One electron on the bare nuclei of C₃H₃NO (SMILES N#C/C=C\O)

The 8 nuclei of C₃H₃NO are fixed by this idealized Z-matrix, in bohr and degrees:
N1
C2 N1 2.2
C3 C2 2.7 N1 180
C4 C3 2.55 C2 124
O5 C4 2.6 C3 127 C2 0
H6 C3 2.05 C2 117 C4 180
H7 C4 2.05 C3 123 C2 180
H8 O5 1.85 C4 111 C3 0
One nonrelativistic electron in ℝ³ has H = −½Δ − Σ Zᵢ/rᵢ in atomic units. We enclose the deepest levels of this ion, C₃H₃NO³⁵⁺.

Bounds are rounded outwards (lower ones down, upper ones up). Percentages come from the printed numbers.

Near a nucleus Z, the other 7 attract by Φ + U₁ + U₂ + …, where the multipole Uₗ has the angular mean square (Mₗrˡ)²/(2l+1), so M₁ is the field. Its 1s level should be near e = −Z²/2 − Φ. Distances are shown rounded, but all sums use them unrounded.
N1: Φ = 6/2.2 + 6/4.9 + 6/6.67 + 8/7.14 + 1/6.11 + 1/8.63 + 1/5.89 ≈ 6.422, so e ≈ −30.922. The fields, 1.2 from C2, 0.25 from C3, 0.16 from O5, 0.13 from C4 and 3 more, combine to M₁ = 1.80; M₂ = 0.647 and M₃ = 0.269.
C2: Φ = 7/2.2 + 6/2.7 + 6/4.64 + 8/5.63 + 1/4.06 + 1/6.52 + 1/4.85 ≈ 8.726, so e ≈ −26.726. The fields, 1.4 from N1, 0.82 from C3, 0.28 from C4, 0.25 from O5 and 3 more, combine to M₁ = 0.380; M₂ = 1.02 and M₃ = 0.183.
C3: Φ = 7/4.9 + 6/2.7 + 6/2.55 + 8/4.61 + 1/2.05 + 1/4.05 + 1/4.81 ≈ 8.682, so e ≈ −26.682. The fields, 0.92 from C4, 0.82 from C2, 0.38 from O5, 0.29 from N1 and 3 more, combine to M₁ = 1.08; M₂ = 0.533 and M₃ = 0.264.
C4: Φ = 7/6.67 + 6/4.64 + 6/2.55 + 8/2.6 + 1/3.97 + 1/2.05 + 1/3.69 ≈ 8.784, so e ≈ −26.784. The fields, 1.2 from O5, 0.92 from C3, 0.28 from C2, 0.24 from H7 and 3 more, combine to M₁ = 1.13; M₂ = 0.608 and M₃ = 0.299.
O5: Φ = 7/7.14 + 6/5.63 + 6/4.61 + 6/2.6 + 1/6.41 + 1/3.82 + 1/1.85 ≈ 6.615, so e ≈ −38.615. The fields, 0.89 from C4, 0.29 from H8, 0.28 from C3, 0.19 from C2 and 3 more, combine to M₁ = 1.43; M₂ = 0.384 and M₃ = 0.186.

Cutting space into disjoint balls and their exterior, with Neumann conditions, lowers every level. For a nucleus alone in a ball of radius d, the slopes of hydrogen's regular s and p solutions at Zd give floors, in units of Z²: O (d = 1) has its first two levels above −0.501×64 and −0.159×64; N (d = 0.8) has its first two levels above −0.503×49 and −0.181×49; C (d = 0.9) has its first two levels above −0.504×36 and −0.183×36; H (d = 0.6) has no level under −2.557. In O5's ball the others attract by at most Σ Z/(distance − 1) ≈ 7/6.14 + 6/4.63 + 6/3.61 + 6/1.6 + 1/5.41 + 1/2.82 + 1/0.85, which rounds up to 9.6. The exterior's potential is harmonic, so it is lowest on some ball's surface. For each ball, here are that attraction, the floors under its first two levels, and the floor under the potential on its surface.
ball | others | first | second | surface
N1 | 8.6 | −33.3 | −17.5 | −17.4
C2, C4 | 12.8 | −31.0 | −19.4 | −19.5
C3 | 12.4 | −30.6 | −19.0 | −19.1
O5 | 9.6 | −41.7 | −19.8 | −17.6
H8 (the worst H) | 12.9 | −15.5 | – | −14.6
So at most 5 levels lie under ρ = −19.8, set by O5's second level, and the ground energy is at least −41.7, against −648 for the united atom.

With that count, Temple's lower bound lies about σ²/(−19.8 − e) under the energy of a trial function with variance σ². A plain 1s has σ² ≈ M₁²/Z² + 9M₂²/2Z⁴ + 45M₃²/Z⁶. The factor 1 + Σ Uₗ(1/(lZ²) + r/((l+1)Z)), over l ≤ L, cancels those multipoles and gains about 9M₁²/4Z⁴ + 15M₂²/2Z⁶ + 525M₃²/8Z⁸.
N1: σ² ≈ 1.80²/49 + 0.647²/534 + 0.269²/2614 ≈ 0.067, and with every remainder bounded it is at most 0.068, costing 0.068/11.1 = 0.0061. Polarizing gains 0.0030 + 2.7×10⁻⁵ + 8.2×10⁻⁷, and leaves σ² ≤ 0.0013, 0.00014, 8.9×10⁻⁵ for L = 1, 2, 3.
C2: σ² ≈ 0.380²/36 + 1.02²/288 + 0.183²/1037 ≈ 0.0077, and with every remainder bounded it is at most 0.0079, costing 0.0079/6.93 = 0.0011. Polarizing gains 0.00025 + 0.00017 + 1.3×10⁻⁶, and leaves σ² ≤ 0.0038, 9.6×10⁻⁵, 5.0×10⁻⁵ for L = 1, 2, 3.
C3: σ² ≈ 1.08²/36 + 0.533²/288 + 0.264²/1037 ≈ 0.033, and with every remainder bounded it is at most 0.034, costing 0.034/6.88 = 0.0049. Polarizing gains 0.0020 + 4.6×10⁻⁵ + 2.7×10⁻⁶, and leaves σ² ≤ 0.0012, 0.00014, 4.7×10⁻⁵ for L = 1, 2, 3.
C4: σ² ≈ 1.13²/36 + 0.608²/288 + 0.299²/1037 ≈ 0.037, and with every remainder bounded it is at most 0.038, costing 0.038/6.98 = 0.0054. Polarizing gains 0.0022 + 5.9×10⁻⁵ + 3.5×10⁻⁶, and leaves σ² ≤ 0.0016, 0.00018, 6.0×10⁻⁵ for L = 1, 2, 3.
O5: σ² ≈ 1.43²/64 + 0.384²/910 + 0.186²/5825 ≈ 0.032, and with every remainder bounded it is at most 0.033, costing 0.033/18.8 = 0.0018. Polarizing gains 0.0011 + 4.2×10⁻⁶ + 1.4×10⁻⁷, and leaves σ² ≤ 0.00022, 1.9×10⁻⁵, 1.1×10⁻⁵ for L = 1, 2, 3.

Lehmann's method treats the 5 functions together: if (H−λ)(H−ρ) is negative on the span of m of them, m levels lie between λ and ρ. Terms between sites are bounded by Cauchy–Schwarz. This and Ritz's upper bounds take 0.5 s of interval arithmetic. The table has each level's enclosure without polarization, its widths before rounding as L grows, and the best enclosure.
level | near | L=0 | widths at L=1, 2, 3 | best | width/Φ
1 | O5 | [−38.6167, −38.6148] | 1×10⁻⁵, 9×10⁻⁷, 5×10⁻⁷ | [−38.6160259, −38.6160253] | 9×10⁻⁶%
2 | N1 | [−30.9278, −30.9216] | 0.0001, 1×10⁻⁵, 7×10⁻⁶ | [−30.924757, −30.924749] | 0.0001%
3 | C4 | [−26.7895, −26.7840] | 0.0002, 4×10⁻⁵, 2×10⁻⁵ | [−26.78636, −26.78633] | 0.0003%
4 | C2 | [−26.7268, −26.7255] | 0.0006, 3×10⁻⁵, 2×10⁻⁵ | [−26.72604, −26.72601] | 0.0003%
5 | C3 | [−26.6872, −26.6822] | 0.0002, 4×10⁻⁵, 3×10⁻⁵ | [−26.68431, −26.68427] | 0.0005%

The C levels spread over at least 0.102, from C4 up to C3. To more digits N1's e is in [−30.9216601, −30.9216600], so level 2 lies between 0.00308 and 0.00310 below it. The balls' −41.7 was 8.0% too low.